Sums of squares for a spin-½ chain of period two with ZIZ, ZXX and Z terms

Each cell n ∈ ℤ has two spins ½, with Pauli matrices (Xₙ, Yₙ, Zₙ) and (X′ₙ, Y′ₙ, Z′ₙ), and

H = Σₙ [Z′ₙZ′ₙ₊₁ − 0.5 (ZₙX′ₙXₙ₊₁ + Z′ₙ + Zₙ)].

Bound the ground-state energy per cell, e, by writing H as a constant plus squares.

Bounds are rounded outwards (lower ones down, upper ones up), but values after ≈ are rounded to the nearest. Gaps come from the printed numbers.

Term by term, e ≥ −2.5. Anticommuting terms do better, with a term shared among its translates where that helps: (Z′₁Z′₂ − 0.25Z₁X′₁X₂ − 0.25Z₂X′₂X₃)² = 1.125, which leaves −0.5Z₁ and −0.5Z′₁, so e ≥ −0.5 − 0.5 − √1.125 ≥ −2.061.

A square A†A has a nonnegative mean, and a Pauli string's lies in [−1, 1]. Write ≃ for equality once summed over translates.
A = 1 − Z′₁ − Z′₂ + Z′₁Z′₂ has A†A = 4 − 4Z′₁ − 4Z′₂ + 4Z′₁Z′₂ ≃ 4 − 8Z′₁ + 4Z′₁Z′₂.
B = 10 + 9Z′₁Z′₂ − 3Z₁X′₁X₂ − 3Z₂X′₂X₃ has B†B = 199 + 180Z′₁Z′₂ − 60Z₁X′₁X₂ − 60Z₂X′₂X₃ ≃ 199 + 180Z′₁Z′₂ − 120Z₁X′₁X₂.
The summand of H is then ≃ (1/16) A†A + (1/240) B†B − 259/240 − (1/2) Z₁, so e ≥ −259/240 − 1/2 = −379/240 ≈ −1.5792.

A better choice:
C = 4 − 4Z₂ − Z₁X′₁X₂ has C†C = 33 − 32Z₂ − 8Z₁X′₁X₂ ≃ 33 − 32Z₁ − 8Z₁X′₁X₂.
D = 1 − Z′₁ − Z′₂ + Z′₁Z′₂ has D†D = 4 − 4Z′₁ − 4Z′₂ + 4Z′₁Z′₂ ≃ 4 − 8Z′₁ + 4Z′₁Z′₂.
E = 4 + 4Z′₁Z′₂ − Z₁X′₁X₂ − Z₂X′₂X₃ has E†E = 34 + 32Z′₁Z′₂ − 8Z₁X′₁X₂ − 8Z₂X′₂X₃ ≃ 34 + 32Z′₁Z′₂ − 16Z₁X′₁X₂.
The summand of H is then ≃ (1/64) C†C + (1/16) D†D + (3/128) E†E − 25/16, so e ≥ −25/16 ≈ −1.5625.

Matrix-product states of bond dimension χ give e ≤ −1.550539 (χ = 2) and −1.550541 (χ = 4 to 32). From its unrounded means, the best has ⟨C†C⟩ = 0.091, ⟨D†D⟩ = 0.10 and ⟨E†E⟩ = 0.18. With their weights these contribute 0.0014 + 0.0063 + 0.0042 = 0.0119, which up to rounding is its excess over −25/16. The best product state found has −1.500000, which puts the correlation energy at about 0.050541. Gaps to −1.550541 below are fractions of that.

A semidefinite program finds the best squares built from all strings, of limited length, in a window of sites (ordered 1, 1′, 2, …), with leftover terms of H bounded by their size:

most factors | most sites spanned | window | strings | e ≥ | gap | time
1 | 1 | 4 | 13 | −2.032 | 953% | 0.02 s
1 | 1 | 12 | 37 | −2.032 | 953% | 0.02 s
2 | 2 | 4 | 40 | −1.613 | 124% | 0.02 s
2 | 2 | 10 | 112 | −1.583 | 64% | 0.05 s
2 | 3 | 6 | 100 | −1.5521 | 3.1% | 0.05 s
3 | 3 | 4 | 112 | −1.584 | 66% | 0.04 s
3 | 3 | 6 | 208 | −1.550550 | 0.018% | 0.1 s
2 | 3 | 10 | 184 | −1.5519 | 2.7% | 0.1 s
3 | 3 | 8 | 304 | −1.550543 | 0.0040% | 0.3 s

So −1.550543 ≤ e ≤ −1.550541. The lower bound comes from the row (3, 3, 8), by a separate certificate that is not printed.

uncertified mean | best row's optimum | trial state
Z′ₙZ′ₙ₊₁ | −0.959 | −0.959
ZₙX′ₙXₙ₊₁ | 0.196 | 0.196
Z′ₙ | 0.008 | 0.008
Zₙ | 0.979 | 0.979